Degenerate orbitals and ferromagnetism on a graph of eight sites and 18 bonds

N electrons have the one-particle Hamiltonian T for each spin, and a repulsion U > 0 on every site. Find the lowest eigenvalue E₀ and all ground states for
  (a) T = (c₁†c₂ + c₁†c₃ + c₁†c₄ + c₁†c₅ + c₂†c₃ + c₂†c₆ + c₂†c₈ + c₃†c₅ + c₃†c₇ + c₃†c₈ + c₄†c₅ + c₄†c₆ + c₄†c₇ + c₅†c₇ + c₅†c₈ + c₆†c₇ + c₆†c₈ + c₇†c₈ + h.c.); N = 3
  (b) T = (−c₁†c₂ − c₁†c₃ − c₁†c₄ − c₁†c₅ + c₂†c₃ − c₂†c₆ + c₂†c₈ − c₃†c₅ + c₃†c₇ − c₃†c₈ + c₄†c₅ + c₄†c₆ − c₄†c₇ − c₅†c₇ + c₅†c₈ − c₆†c₇ − c₆†c₈ − c₇†c₈ + h.c.); N = 3
  (c) T = (c₁†c₂ − c₁†c₃ + c₁†c₄ + c₁†c₅ − c₂†c₃ − c₂†c₆ + c₂†c₈ − c₃†c₅ + c₃†c₇ − c₃†c₈ + c₄†c₅ − c₄†c₆ + c₄†c₇ − c₅†c₇ + c₅†c₈ − c₆†c₇ − c₆†c₈ − c₇†c₈ + h.c.); N = 3
  (d) T = (c₁†c₂ + c₁†c₃ + c₁†c₄ − c₁†c₅ + c₂†c₃ + c₂†c₆ + c₂†c₈ + c₃†c₅ − c₃†c₇ − c₃†c₈ − c₄†c₅ + c₄†c₆ + c₄†c₇ − c₅†c₇ − c₅†c₈ + c₆†c₇ + c₆†c₈ + c₇†c₈ + h.c.); N = 3

(a) With b = c₁ + c₂ + c₃, c₁ + c₄ + c₅, c₄ + c₆ + c₇, c₂ + c₆ + c₈, c₃ + c₅ + c₇ + c₈, Σ b†b has T's hoppings and the diagonal (2, 2, 2, 2, 2, 2, 2, 2). So T = Σ b†b − 2Σ c†c, and as the squares and the repulsion are nonnegative, E₀ ≥ −2N = −6. Equality requires that no site is doubly occupied, and that all electrons are in orbitals that every b annihilates. These are spanned by
  φ₁ = (1, −1, 0, −1, 0, 1, 0, 0)
  φ₂ = (1, 0, −1, −1, 0, 0, 1, 0)
  φ₃ = (1, −1, 0, 0, −1, 0, 0, 1)
Filling each with spin up reaches the bound. Sites 6, 7 and 8 belong to one orbital each, so in a ground state each orbital has just one electron. Where two orbitals overlap, avoiding double occupancy then makes their spins symmetric (Mielke and Tasaki). Some of the overlaps link φ₁ and φ₂ at site 1; φ₁ and φ₃ at site 1, so the ground states are one multiplet of spin 3/2, at E₀ = −6.

(b) With b = c₁ − c₂ − c₃, c₁ − c₄ − c₅, c₄ + c₆ − c₇, c₂ − c₆ + c₈, c₃ − c₅ + c₇ − c₈, Σ b†b has T's hoppings and the diagonal (2, 2, 2, 2, 2, 2, 2, 2). So T = Σ b†b − 2Σ c†c, and E₀ ≥ −2N = −6. The null orbitals are
  φ₁ = (1, 0, 1, 0, 1, 0, 0, 0)
  φ₂ = (0, 1, −1, 0, 0, 1, 1, 0)
  φ₃ = (0, −1, 1, 0, 0, 0, 0, 1)
Sites 5, 7 and 8 belong to one orbital each. Some of the overlaps link φ₁ and φ₂ at site 3; φ₁ and φ₃ at site 3, so the ground states are one multiplet of spin 3/2, at E₀ = −6.

(c) With b = c₁ + c₂ − c₃, c₁ + c₄ + c₅, c₄ − c₆ + c₇, c₂ − c₆ + c₈, c₃ − c₅ + c₇ − c₈, Σ b†b has T's hoppings and the diagonal (2, 2, 2, 2, 2, 2, 2, 2). So T = Σ b†b − 2Σ c†c, and E₀ ≥ −2N = −6. The null orbitals are
  φ₁ = (−1, 1, 0, 1, 0, 1, 0, 0)
  φ₂ = (0, 0, 0, −1, 1, 0, 1, 0)
  φ₃ = (1, −1, 0, 0, −1, 0, 0, 1)
Sites 6, 7 and 8 belong to one orbital each. Some of the overlaps link φ₁ and φ₂ at site 4; φ₁ and φ₃ at site 1, so the ground states are one multiplet of spin 3/2, at E₀ = −6.

(d) With b = c₁ + c₂ + c₃, c₁ + c₄ − c₅, c₄ + c₆ + c₇, c₂ + c₆ + c₈, c₃ + c₅ − c₇ − c₈, Σ b†b has T's hoppings and the diagonal (2, 2, 2, 2, 2, 2, 2, 2). So T = Σ b†b − 2Σ c†c, and E₀ ≥ −2N = −6. The null orbitals are
  φ₁ = (1, 0, −1, 0, 1, 0, 0, 0)
  φ₂ = (1, −1, 0, −1, 0, 1, 0, 0)
  φ₃ = (0, −1, 1, 0, 0, 0, 0, 1)
Sites 5, 6 and 8 belong to one orbital each. Some of the overlaps link φ₁ and φ₂ at site 1; φ₁ and φ₃ at site 3, so the ground states are one multiplet of spin 3/2, at E₀ = −6.